A Lovász matrix for seven Pauli strings on three qubits

Each site has a spin ½ with Pauli matrices X, Y, Z, and a string is a product of these. Enclose the lowest eigenvalue E₀ of
  (a) H = 2Y₃ + 2Z₁X₂ + 2X₁Z₃ − 2X₁Y₃ − X₂X₃ − Y₁X₂X₃ + X₁X₂Y₃
  (b) H = 2Y₃ + 3Z₁X₂ − X₁Z₃ + 2X₁Y₃ − X₂X₃ + 2Y₁X₂X₃ + 3X₁X₂Y₃

Bounds are rounded outwards (lower ones down, upper ones up). Percentages come from the rounded numbers as printed.

(a) These terms anticommute:
  Y₃ with X₁Z₃, X₂X₃, Y₁X₂X₃
  Z₁X₂ with X₁Z₃, X₁Y₃, Y₁X₂X₃, X₁X₂Y₃
  X₁Z₃ with X₁Y₃, X₂X₃, X₁X₂Y₃
  X₁Y₃ with X₂X₃
  X₂X₃ with X₁X₂Y₃
On any set of mutually anticommuting strings P, Σ⟨P⟩² ≤ 1, because the operator Σ⟨P⟩P has the mean Σ⟨P⟩² and squares to that same number. These inequalities can be added with weights. The weighted sets
  3 × {Y₃, Y₁X₂X₃}
  3 × {Y₃, X₁Z₃, X₂X₃}
  5 × {Z₁X₂, X₁Z₃, X₁Y₃}
  1 × {X₁Z₃, X₁Y₃, X₂X₃}
  3 × {Z₁X₂, X₁Z₃, X₁X₂Y₃}
add up to 6⟨Y₃⟩² + 8⟨Z₁X₂⟩² + 12⟨X₁Z₃⟩² + 6⟨X₁Y₃⟩² + 4⟨X₂X₃⟩² + 3⟨Y₁X₂X₃⟩² + 3⟨X₁X₂Y₃⟩² ≤ 15. By Cauchy–Schwarz, with each squared coupling divided by its coefficient in that sum,
  ⟨H⟩² ≤ 15·(4/6 + 4/8 + 4/12 + 4/6 + 1/4 + 1/3 + 1/3) = 185/4,
so E₀ ≥ −√185/2 ≥ −6.8008.

The strings X₂X₃, Y₃, Y₁X₂X₃, Z₁X₂, X₁Y₃ form an odd cycle in which only neighbours anticommute, so such sets need not be optimal. Write H = Σ hₖPₖ, in the order of H's terms. For a real symmetric N ⪰ 0, the operator Σ NₖₗPₖPₗ is a sum of squares, and the entries of anticommuting pairs drop out of it. With Nₖₗ = −5hₖhₗ for commuting pairs, take N =
  [33, −20, −8, 20, −8, −12, −10]
  [−20, 16, 1, −11, 10, 2, 5]
  [−8, 1, 7, −7, −4, 10, 3]
  [20, −11, −7, 29, −3, −10, 10]
  [−8, 10, −4, −3, 10, −5, 1]
  [−12, 2, 10, −10, −5, 15, 5]
  [−10, 5, 3, 10, 1, 5, 20]
It is positive semidefinite, since
  xᵀNx = (1/7)(−8x₁ + x₂ + 7x₃ − 7x₄ − 4x₅ + 10x₆ + 3x₇)² + (1/35)(−4x₁ + 4x₂ + 5x₅ + 5x₆ + 5x₇)² + (1/7)(−12x₁ + 10x₂ − 7x₄ + 7x₅ + 2x₇)² + 15(x₄ + x₇)² + (1/119)(−18x₁ + 8x₂ + 17x₇)² + (1/765)(9x₁ − 4x₂)² + (5/9)x₂².
All cross terms cancel in 5H² + Σ NₖₗPₖPₗ = 5·19 + 130. So H² ≤ 45 and E₀ ≥ −3√5 ≥ −6.7083.

For an upper bound, take these blocks side by side (unnormalized, with Z = 1 on ↑):
  (2 − 6i)|↑↑⟩ − 7|↑↓⟩ + (−1 + 5i)|↓↑⟩ + |↓↓⟩ on sites 1 and 3, with ⟨Z₁⟩ = 31/58, ⟨X₃⟩ = −15/58, ⟨Y₃⟩ = −47/58, ⟨X₁Y₃⟩ = 41/58, ⟨X₁Z₃⟩ = −25/58, ⟨Y₁X₃⟩ = −1/2
  |↑⟩ − |↓⟩ on site 2, with ⟨X₂⟩ = −1
A term's mean is the product of its parts' means in the blocks. This gives ⟨H⟩ = 2·(−47/58) + 2·(31/58)·(−1) + 2·(−25/58) − 2·(41/58) − (−1)·(−15/58) − (−1/2)·(−1) + (41/58)·(−1) = −373/58 ≤ −6.4310.

Hence −6.7083 ≤ E₀ ≤ −6.4310, a gap of 4.3% of the trial energy's depth below the spectrum's mean (at 0). Numerically (uncertified) E₀ ≈ −6.4457, so the lower bound has 95% of the slack.

(b) The weighted sets
  5 × {Y₃, Y₁X₂X₃}
  2 × {Z₁X₂, X₁Z₃, X₁Y₃}
  3 × {X₁Z₃, X₁Y₃, X₂X₃}
  7 × {Z₁X₂, X₁Z₃, X₁X₂Y₃}
add up to 5⟨Y₃⟩² + 9⟨Z₁X₂⟩² + 12⟨X₁Z₃⟩² + 5⟨X₁Y₃⟩² + 3⟨X₂X₃⟩² + 5⟨Y₁X₂X₃⟩² + 7⟨X₁X₂Y₃⟩² ≤ 17. By Cauchy–Schwarz,
  ⟨H⟩² ≤ 17·(4/5 + 9/9 + 1/12 + 4/5 + 1/3 + 4/5 + 9/7) = 36431/420,
so E₀ ≥ −9.3135.

With Nₖₗ = −3hₖhₗ for commuting pairs, take N =
  [27, −18, 5, −12, −4, 21, −18]
  [−18, 17, −2, 6, 9, −8, 9]
  [5, −2, 2, −3, 1, 6, −4]
  [−12, 6, −3, 34, −1, −12, −18]
  [−4, 9, 1, −1, 10, 6, −1]
  [21, −8, 6, −12, 6, 26, −18]
  [−18, 9, −4, −18, −1, −18, 41]
It is positive semidefinite, since
  xᵀNx = (1/2)(5x₁ − 2x₂ + 2x₃ − 3x₄ + x₅ + 6x₆ − 4x₇)² + (1/8)(6x₁ − 2x₂ − 3x₄ + 3x₅ + 8x₆ − 6x₇)² + (1/160)(40x₁ − 46x₂ − 9x₄ − 35x₅ − 14x₇)² + (1/736)(22x₂ − 11x₄ + 23x₅ + 6x₇)² + (1/8165)(71x₂ − x₄ − 81x₇)² + (1/33299)(−957x₄ + 938x₇)² + (94/469)x₄².
All cross terms cancel in 3H² + Σ NₖₗPₖPₗ = 3·32 + 157. So H² ≤ 253/3 and E₀ ≥ −9.1834.

For an upper bound, take these blocks side by side:
  4i|↑↑⟩ + |↑↓⟩ + (1 + 3i)|↓↑⟩ + 6|↓↓⟩ on sites 1 and 3, with ⟨Z₁⟩ = −29/63, ⟨X₃⟩ = ⟨X₁Z₃⟩ = 4/21, ⟨Y₃⟩ = −44/63, ⟨X₁Y₃⟩ = −6/7, ⟨Y₁X₃⟩ = −2/3
  |↑⟩ + |↓⟩ on site 2, with ⟨X₂⟩ = 1
This gives ⟨H⟩ = 2·(−44/63) + 3·(−29/63) − 4/21 + 2·(−6/7) − 4/21 + 2·(−2/3) + 3·(−6/7) = −79/9 ≤ −8.7777.

Hence −9.1834 ≤ E₀ ≤ −8.7777, a gap of 4.6% of the trial energy's depth below the spectrum's mean (at 0). Numerically E₀ ≈ −8.7913, so the lower bound has 97% of the slack.